Order of two Bloch levels at X in an orthorhombic lattice with space group P222

A particle in the infinite continuum has H = −∇² + V, with

V = −0.8 C₁ − 0.3 C₂ + 0.4 C₃ − 0.6 C₄
C₁ = cos y
C₂ = cos z
C₃ = cos x cos z
C₄ = sin x sin y sin z

The coordinates are the phases bᵢ·r of the cell's reciprocal basis, so ∇² = ∂x² + 0.75∂y² + 1.25∂z², with energies in units of ħ²b₁²/2m. Reciprocal vectors G = (h, j, l) have integer entries, and |G|² = h² + 0.75j² + 1.25l².

At Bloch vector k = (1/2, 0, 0), sector A is odd under (x, y, z) → (−x, −y, z) and (−x, y, −z). Sector B is even under (−x, −y, z) and (−x, y, −z). Bound their lowest levels, E_A and E_B, and Δ = E_B − E_A.

Bounds are rounded outwards (lower ones down, upper ones up). Percentages and bounds on Δ come from the printed numbers.

Term by term V ≥ −(0.8×1 + 0.3×1 + 0.4×1 + 0.6×1) = −2.1, and subdividing the cell proves V ≥ v = −1.51.

Sector A has symmetrized waves of kinetic energy 0.25, 1, 1.5, …, of which eleven are needed.

function | kinetic energy t | mean square
f₁ = sin(x/2) | 0.25 | 1/2
f₂ = sin(x/2) cos y | 1 | 1/4
f₃ = sin(x/2) cos z | 1.5 | 1/4
f₄ = cos(x/2) sin y sin z | 2.25 | 1/8
f₅ = sin(x/2) cos y cos z | 2.25 | 1/8
f₆ = sin(x/2) cos 2y | 3.25 | 1/4
f₇ = sin(3x/2) cos z | 3.5 | 1/4
f₈ = cos(3x/2) sin y sin z | 4.25 | 1/8
f₉ = sin(3x/2) cos y cos z | 4.25 | 1/8
f₁₀ = cos(x/2) sin 2y sin z | 4.5 | 1/8
f₁₁ = cos(3x/2) sin 2y sin z | 6.5 | 1/8

C₁f₁ = f₂
C₂f₁ = f₃
C₃f₁ = −(1/2) f₃ + (1/2) f₇
C₄f₁ = (1/2) f₄ − (1/2) f₈
Vf₁ = −0.8 f₂ − 0.5 f₃ − 0.3 f₄ + 0.2 f₇ + 0.3 f₈
C₁f₂ = (1/2) f₁ + (1/2) f₆
C₂f₂ = f₅
C₃f₂ = −(1/2) f₅ + (1/2) f₉
C₄f₂ = (1/4) f₁₀ − (1/4) f₁₁
Vf₂ = −0.4 f₁ − 0.5 f₅ − 0.4 f₆ + 0.2 f₉ − 0.15 f₁₀ + 0.15 f₁₁

So f₁ has energy θ = 0.25, and squared couplings (after normalization) w₂ = 0.8²/2 = 0.32, w₃ = 0.5²/2 = 0.125, w₄ = 0.3²/4 = 0.0225, w₇ = 0.2²/2 = 0.02 and w₈ = 0.3²/4 = 0.0225. Orthogonal to f₁ and f₂, H ≥ t + v ≥ 1.5 − 1.51 = −0.01. So E = −0.39 is a lower bound if the Schur complement of H − E on f₁ and f₂ is nonnegative. Each other function lowers that by at most the product of its couplings over t + v − E, which leaves 1/2 × [[a, b], [b, c]], with
a = 0.64 − 0.125/0.38 − 0.0225/1.13 − 0.02/2.38 − 0.0225/3.13 ≥ 0.275
c = 0.695 − 0.0625/1.13 − 0.08/2.13 − 0.01/3.13 − 0.005625/3.38 − 0.005625/5.38 ≥ 0.596
b = −0.4
As a > 0 and ac ≥ b², E_A ≥ −0.39. From above, f₁ + u f₂ has energy (0.25 − 0.8 u + 0.5 u²)/(1 + 0.5 u²), and u = 0.76 gives E_A ≤ −0.05.

Sector B starts at t = 0.25, 1, 1.5, …, of which eleven are needed.

function | t | mean square
g₁ = cos(x/2) | 0.25 | 1/2
g₂ = cos(x/2) cos y | 1 | 1/4
g₃ = cos(x/2) cos z | 1.5 | 1/4
g₄ = cos(x/2) cos y cos z | 2.25 | 1/8
g₅ = sin(x/2) sin y sin z | 2.25 | 1/8
g₆ = cos(x/2) cos 2y | 3.25 | 1/4
g₇ = cos(3x/2) cos z | 3.5 | 1/4
g₈ = cos(3x/2) cos y cos z | 4.25 | 1/8
g₉ = sin(3x/2) sin y sin z | 4.25 | 1/8
g₁₀ = sin(x/2) sin 2y sin z | 4.5 | 1/8
g₁₁ = sin(3x/2) sin 2y sin z | 6.5 | 1/8

C₁g₁ = g₂
C₂g₁ = g₃
C₃g₁ = (1/2) g₃ + (1/2) g₇
C₄g₁ = (1/2) g₅ + (1/2) g₉
Vg₁ = −0.8 g₂ − 0.1 g₃ − 0.3 g₅ + 0.2 g₇ − 0.3 g₉
C₁g₂ = (1/2) g₁ + (1/2) g₆
C₂g₂ = g₄
C₃g₂ = (1/2) g₄ + (1/2) g₈
C₄g₂ = (1/4) g₁₀ + (1/4) g₁₁
Vg₂ = −0.4 g₁ − 0.1 g₄ − 0.4 g₆ + 0.2 g₈ − 0.15 g₁₀ − 0.15 g₁₁

Here θ = 0.25, and w₂ = 0.8²/2 = 0.32, w₃ = 0.1²/2 = 0.005, w₅ = 0.3²/4 = 0.0225, w₇ = 0.2²/2 = 0.02 and w₉ = 0.3²/4 = 0.0225. Keeping g₁ and g₂, with E = −0.15 below 1.5 − 1.51:
a = 0.4 − 0.005/0.14 − 0.0225/0.89 − 0.02/2.14 − 0.0225/2.89 ≥ 0.321
c = 0.575 − 0.0025/0.89 − 0.08/1.89 − 0.01/2.89 − 0.005625/3.14 − 0.005625/5.14 ≥ 0.523
b = −0.4
As a > 0 and ac ≥ b², E_B ≥ −0.15. From above, g₁ + u g₂ has energy (0.25 − 0.8 u + 0.5 u²)/(1 + 0.5 u²), and u = 0.76 gives E_B ≤ −0.05.

So far −0.1 ≤ Δ ≤ 0.34, which leaves the order open. Now let P project on a sector's n functions of least kinetic energy, listed above or not. Ritz's upper bound ignores the rest. Schur's lower bound keeps the couplings to them, but lowers V to −1.51 among them. Aronszajn's lowers W = V + 1.51 ≥ 0 to WP(PWP)⁻¹PW, and also bounds the second level, which Temple's inequality needs.

sector | n | Ritz (upper) | Schur | Aronszajn | Temple | (upper − best lower)/splitting | time
A | 1 | 0.25 | −0.86 | −0.67 | no bound | 1035% | 2 ms
A | 3 | −0.11 | −0.26 | −0.22 | −0.33 | 124% | 2 ms
A | 7 | −0.153 | −0.189 | −0.187 | −0.223 | 38% | 2 ms
A | 17 | −0.1752 | −0.1766 | −0.1765 | −0.1809 | 1.5% | 3 ms
A | 38 | −0.176261 | −0.176276 | −0.176276 | −0.176374 | 0.017% | 5 ms
A | 84 | −0.17627396 | −0.17627406 | −0.17627406 | −0.17627519 | 0.00011% | 11 ms
B | 1 | 0.25 | −0.82 | −0.66 | no bound | 1024% | 4 ms
B | 3 | −0.056 | −0.118 | −0.113 | −0.208 | 64% | 4 ms
B | 7 | −0.065 | −0.102 | −0.100 | −0.133 | 39% | 4 ms
B | 17 | −0.08665 | −0.08762 | −0.08760 | −0.09074 | 1.1% | 5 ms
B | 38 | −0.087391 | −0.087404 | −0.087404 | −0.087495 | 0.015% | 7 ms
B | 84 | −0.08740217 | −0.08740219 | −0.08740219 | −0.08740234 | 2.3×10⁻⁵% | 16 ms

Hence 0.08887177 ≤ Δ ≤ 0.08887189, and A is lower. Among all the levels at this k (uncertified), E_A is band 1 and E_B is band 2.

First-order perturbation theory gives Δ = 0, missing the splitting. Second order gives 0.25 − 0.32/0.75 − 0.125/1.25 − 0.0225/2 − 0.02/3.25 − 0.0225/4 ≈ −0.300 for A, which is provably too low, by about 139% of |Δ|. For B it gives 0.25 − 0.32/0.75 − 0.005/1.25 − 0.0225/2 − 0.02/3.25 − 0.0225/4 ≈ −0.204, which is provably too low, by about 131% of |Δ|.

Against E_B ≈ −0.0874, at n = 7 the Ritz value, −0.0653, is 0.0221 too high and the Schur bound, −0.1018, is 0.0144 too low. The omitted part of the state has mean kinetic energy 3.6 and mean potential −0.2 (uncertified), where the bound assumes −1.51. Giving every omitted function the least of their kinetic energies, 3.25, makes the Schur bound −0.1093, which multiplies its error by 1.5. Using the floor −2.1 instead makes the Schur bound −0.1163, which multiplies its error by 2.0.